Gap of a frustration-free condensate with 5 modes

N bosons with annihilators a, b, c, d, e have the Hamiltonian H/N, where H = B₁†B₁ + B₂†B₂ + 2B₃†B₃ + B₄†B₄ + 3B₅†B₅ + 3B₆†B₆ + B₇†B₇ and
B₁ = ac − 2b²
B₂ = ad − 2bc
B₃ = ae − 2bd
B₄ = ae − 2c²
B₅ = bd − c²
B₆ = be − cd
B₇ = ce − d²
Bound the least nonzero level Δ as N → ∞.

All bounds are rounded outwards (lower ones down, upper ones up). The percentage width comes from the printed bounds.

H is a sum of positive terms hᵢⱼ, one for each pair of particles. On monomials in the creation operators it acts by differentiation, and is an integer matrix. It conserves n(b) + 2n(c) + 3n(d) + 4n(e). Two particles: H = [[1,−4], [−2,8]] on ac,b²; H = [[1,−2], [−2,4]] on ad,bc; H = [[3,−4,−4], [−4,11,−6], [−2,−3,14]] on ae,bd,c²; H = [[3,−3], [−3,3]] on be,cd; H = [[1,−2], [−1,2]] on ce,d²; and H = 0 on any other pair. So a pair term has norm 17.

Upper bounds. A condensate φ on which every B vanishes has zero energy. Move one boson to an eigenvector of the weighted sum of ∇B∇Bᵀ/|φ|². That state is an eigenstate of H/N up to an error of order 1/√N, so each nonzero eigenvalue x is at least Δ. For example, by amplitudes a:b:c:d:e,
1:0:0:0:0 has [[0,0,0,0,0], [0,0,0,0,0], [0,0,1,0,0], [0,0,0,1,0], [0,0,0,0,3]], x²(x − 1)²(x − 3) = 0, so Δ ≤ 1.
0:0:0:0:1 has [[3,0,0,0,0], [0,3,0,0,0], [0,0,1,0,0], [0,0,0,0,0], [0,0,0,0,0]], x²(x − 1)(x − 3)² = 0, so Δ ≤ 1.
32:8:4:2:1 has [[23,−152,80,32,96], [−152,1135,−950,−92,−232], [80,−950,1741,−684,−556], [32,−92,−684,1792,−1136], [96,−232,−556,−1136,3280]]/1109, so Δ ≤ 1.229.
2:1:1:1:1 has [[5,−10,−4,−2,6], [−10,34,−13,4,−5], [−4,−13,40,−9,−10], [−2,4,−9,22,−13], [6,−5,−10,−13,16]]/8, x²(128x³ − 1872x² + 8736x − 12985) = 0, so Δ ≤ 3.207.
1:1:2:4:8 has [[212,−152,−70,−28,24], [−152,400,−140,−8,8], [−70,−140,229,−54,−4], [−28,−8,−54,88,−26], [24,8,−4,−26,10]]/86, x²(159014x³ − 1736211x² + 5494239x − 4843489) = 0, so Δ ≤ 1.480.

Lower bounds. H² sums products of pair terms that coincide (≥ 0), share one particle (T) or are disjoint (R ≥ 0). If T + tR ≥ κH for n particles and some fixed t, averaging over the n-subsets of N particles gives T + tR(n − 3)/(N − 3) ≥ κH(N − 2)/(n − 2). For large N the left side is at most H², so Δ ≥ κ/(n − 2). For n = 3, κ is the least generalized eigenvalue away from the zero mode. On the classes of connected states on which H acts, leaving out repeated spectra:
a²c,ab²: H = [[2,−4], [−4,8]], T = [[2,−4], [−4,8]], κ = 1
a²d,abc,b³: H = [[2,−2,0], [−4,5,−12], [0,−2,24]], T = [[2,−4,24], [−8,28,−240], [8,−40,384]], κ² − 17κ + 12 = 0, κ = (17 − √241)/2
a²e,abd,ac²,b²c: H = [[6,−4,−4,0], [−8,12,−6,−4], [−4,−3,16,−4], [0,−2,−4,16]], T = [[18,−16,−20,32], [−32,42,14,−68], [−20,7,66,−80], [32,−34,−80,168]], 37κ³ − 585κ² + 1873κ − 1625 = 0, κ = 1.519
abe,acd,b²d,bc²: H = [[6,−3,−8,−4], [−3,5,−4,−4], [−4,−2,30,−6], [−2,−2,−6,22]], T = [[34,9,−164,−8], [9,18,−56,−52], [−82,−28,594,−154], [−4,−26,−154,274]], 163κ³ − 5329κ² + 43821κ − 51347 = 0, κ = 1.400
ace,ad²,b²e,bcd,c³: H = [[5,−2,−4,−4,−12], [−1,4,0,−2,0], [−2,0,14,−3,0], [−4,−4,−6,18,−18], [−2,0,0,−3,42]], T = [[30,4,−16,4,−360], [2,10,16,−30,48], [−8,16,114,−70,78], [4,−60,−140,227,−630], [−60,16,26,−105,1176]], 329κ⁴ − 14844κ³ + 175116κ² − 553369κ + 186006 = 0, κ = 0.3805
ade,bce,bd²,c²d: H = [[4,−2,−8,−4], [−2,8,−2,−6], [−4,−1,24,−6], [−2,−3,−6,20]], T = [[22,6,−108,8], [6,47,−6,−112], [−54,−3,330,−108], [4,−56,−108,204]], 94κ³ − 2403κ² + 16170κ − 14682 = 0, κ = 1.071
ae²,bde,c²e,cd²: H = [[6,−4,−4,0], [−8,14,−6,−6], [−4,−3,16,−2], [0,−3,−2,8]], T = [[18,−24,−20,32], [−48,91,−2,−84], [−20,−1,66,−24], [32,−42,−24,44]], 77κ³ − 947κ² + 2062κ + 1570 = 0, κ = −0.5924
be²,cde,d³: H = [[6,−3,0], [−6,4,−6], [0,−1,6]], T = [[18,−12,18], [−24,19,−42], [6,−7,24]], κ² − 7κ + 9 = 0, κ = (7 − √13)/2
That proves nothing.
For n = 4, t = 1, κ is the least generalized eigenvalue away from the zero mode. On the worst classes of connected states on which H acts, leaving out repeated spectra:
a³d,a²bc,ab³: H = [[3,−2,0], [−6,6,−12], [0,−4,24]], T + R = [[6,−8,24], [−24,58,−252], [24,−84,408]], κ² − 19κ + 26 = 0, κ = (19 − √257)/2
a²ce,a²d²,ab²e,abcd,ac³,b³d,b²c²: H = [[9,−2,−4,−4,−12,0,0], [−1,6,0,−2,0,0,0], [−4,0,17,−3,0,−12,−4], [−8,−8,−6,20,−18,−12,−8], [−4,0,0,−3,45,0,−4], [0,0,−4,−2,0,57,−6], [0,0,−2,−2,−6,−9,38]], T + R = [[92,8,−44,−20,−444,96,96], [4,28,16,−38,48,24,16], [−44,32,238,−45,126,−684,−80], [−40,−152,−90,353,−624,−672,−256], [−148,32,42,−104,1458,72,−272], [32,16,−228,−112,72,2694,−404], [48,16,−40,−64,−408,−606,1172]], κ = 1.903
ae³,bde²,c²e²,cd²e,d⁴: H = [[9,−4,−4,0,0], [−12,17,−6,−6,0], [−6,−3,18,−2,0], [0,−6,−4,9,−12], [0,0,0,−1,12]], T + R = [[54,−48,−40,32,0], [−144,200,−4,−108,72], [−60,−2,140,−30,24], [96,−108,−60,92,−216], [0,6,4,−18,120]], 86κ⁴ − 2711κ³ + 27178κ² − 87832κ + 4016 = 0, κ = 0.04639
So Δ ≥ 0.0231.

Lower bounds on Δ as n grows. Knabe's version uses only the n-particle gap ε and the pair term's norm, and the other columns are κ/(n − 2):
n | largest matrix | gap ε of H ≥ | Knabe (ε − 17)/(n − 2) | t = 0 | t = 1 | t = 100 | seconds
3 | 5 | 4 | none | fails (≈ −0.59) | fails (≈ −0.59) | fails (≈ −0.59) | 0.03
4 | 8 | 5 | none | 0.0151 | 0.0231 | 0.0490 | 0.1
5 | 12 | 6 | none | 0.331 | 0.345 | 0.383 | 0.1
7 | 24 | 8 | none | 0.664 | 0.684 | 0.723 | 0.2
10 | 55 | 11 | none | 0.763 | 0.763 | 0.763 | 0.6
15 | 150 | 15.57 | none | 0.776 | 0.776 | 0.776 | 2

So 0.776 ≤ Δ ≤ 1, a width of 22% of the upper bound. A worst state (uncertified) at n = 15, t = 100 has mean composition 91:4:<1:5:≈0%, against 100:0:0:0:0% for the nearest tied best condensate above.